Two-mode Dicke model of 20 + 10 qubits with a diamagnetic term

Qubits with Pauli matrices X, Y, Z form groups of N = 20 and 10, and Σₛ sums over group s. They couple to two untruncated modes through q = a + a†, q′ = b + b† and yₛ = ΣₛXᵢ/√Nₛ. In units of a's quantum,
H = a†a + b†b + 0.125Σ₁Zᵢ + 0.75Σ₂Zᵢ + 0.1q² + 0.25qy₁ + 0.25qy₂ + 0.6q′y₂.
Enclose the ground energy E over all spin sectors, and ⟨q²⟩.

Bounds are rounded outwards (lower ones down, upper ones up), and product states' energies are rounded up. Gaps come from the printed numbers.

With |A|² = A†A, a†a = |a − a†|²/4 + q²/4 − 1/2, so the commuting coordinates x = (q, q′, y₁, y₂) have the potential xᵀKx/4, with K = [1.4, 0, 0.5, 0.5; 0, 1, 0, 1.2; 0.5, 0, 0, 0; 0.5, 1.2, 0, 0]. The qubits' splittings are Δ = 0.25, 1.5. If each group were an oscillator (Holstein–Primakoff), the squared frequencies would be the eigenvalues of diag(1, 1, 0.25, 1.5)(K + diag(0, 0, 0.25, 1.5)), so z⁴ − 4.7125z³ + 4.493125z² + 0.1855625z − 0.0211875 = 0 and z ≈ −0.0872, 0.0521, 1.39, 3.36. A negative root means that ⟨X⟩ = 0 is unstable at large N, so there is no estimate. A product state with ⟨X⟩ = 0.582, 0.595, and each mode in its best Gaussian state, gives E ≤ −10.141. Ritz's method on 18480 permutation-symmetric states about ⟨X⟩ = 0 gives E ≤ −10.325, a gain of C ≈ 0.184.

From below, subtract |A|²/4 for one operator A on each mode and each qubit, as if the ground state were a Gaussian in x.
For a: A = (a − a†) + 1.143q − 0.076q′ + 0.439y₁ + 0.254y₂. Its commutator leaves (1.143 − 1)/2 = 0.0715.
For b: A = (b − b†) − 0.076q + 0.795q′ + 0.143y₁ + 0.655y₂. Its commutator leaves (0.795 − 1)/2 = −0.1025.
For a qubit of group 1: A = −icY + 0.553(X − y₁/√20) + (0.176q + 0.057q′ + 0.255y₁ − 0.07y₂)/√20. Its own X has the weight 0.553 + (0.255 − 0.553)/20 = 0.5381, so c = 0.25/0.5381 ≈ 0.46460 makes the commutator supply 0.125Z. In the sum over the group, Σ(X − y/√N)² = N − y² and its cross terms cancel, so the group costs 20(c² + 0.553²)/4 ≤ 2.609.
For a qubit of group 2: A = −icY + 1.372(X − y₂/√10) + (0.231q + 0.597q′ − 0.16y₁ + 1.175y₂)/√10. Its own X has the weight 1.372 + (1.175 − 1.372)/10 = 1.3523, so c = 1.5/1.3523 ≈ 1.1092, and the cost is 10(c² + 1.372²)/4 ≤ 7.782.
Let W's rows be the linear forms in x that end each A. What is left of K is
K + diag(0, 0, 0.553², 1.372²) − WᵀW = [0.003438, −0.000651, 0.001171, 0.000353; −0.000651, 0.002541, 0.000664, 0.001094; 0.001171, 0.000664, 0.002014, 0.000679; 0.000353, 0.001094, 0.000679, 0.003318].
That is positive semidefinite, with the nonzero pivots 0.0034, 0.0024, 0.0013, 0.0027, so E ≥ 0.0715 − 0.1025 − 2.609 − 7.782 = −10.422.

With more digits, and with parts of W left out:
restriction | lower bound | gap/C | time
no x in the modes' A (adiabatic) | −11.234 | 4.9 | 20 ms
W diagonal | −11.796 | 8.0 | 20 ms
no q or q′ in the qubits' A | −10.644 | 1.7 | 20 ms
no y in the modes' A | −10.785 | 2.5 | 20 ms
no restriction | −10.415 | 0.49 | 30 ms

Re-optimized squares give H + 0.05q² ≥ −10.293 and H − 0.05q² ≥ −10.611. Subtracting E ≤ −10.325 and dividing shows 0.64 ≤ ⟨q²⟩ ≤ 5.72 in the ground state, where a's vacuum has 1.

With one thing changed, and C taken afresh in each row:
change | product state's ⟨X⟩ | its energy | oscillator estimate | E | gap/C
mode–qubit couplings × 0.25 | 0, 0 | −9.9083920 | −9.9211942 | [−9.9211822, −9.9211758] | 5.0e-4
× 0.5 | 0, 0 | −9.90839 | −9.96342 | [−9.96315, −9.96301] | 0.0026
× 0.75 | 0, 0 | −9.9083 | −10.0549 | [−10.0521, −10.0504] | 0.012
× 1.5 | 0.931, 0.934 | −15.654 | unstable | [−15.821, −15.687] | 4.1
× 2 | 0.979, 0.98 | −25.724 | unstable | [−25.831, −25.736] | 7.9
each N × 4 | 0.582, 0.595 | −40.840 | unstable | [−41.115, −40.991] | 0.82
each N × 20 | 0.582, 0.595 | −204.571 | unstable | [−204.846, −204.718] | 0.87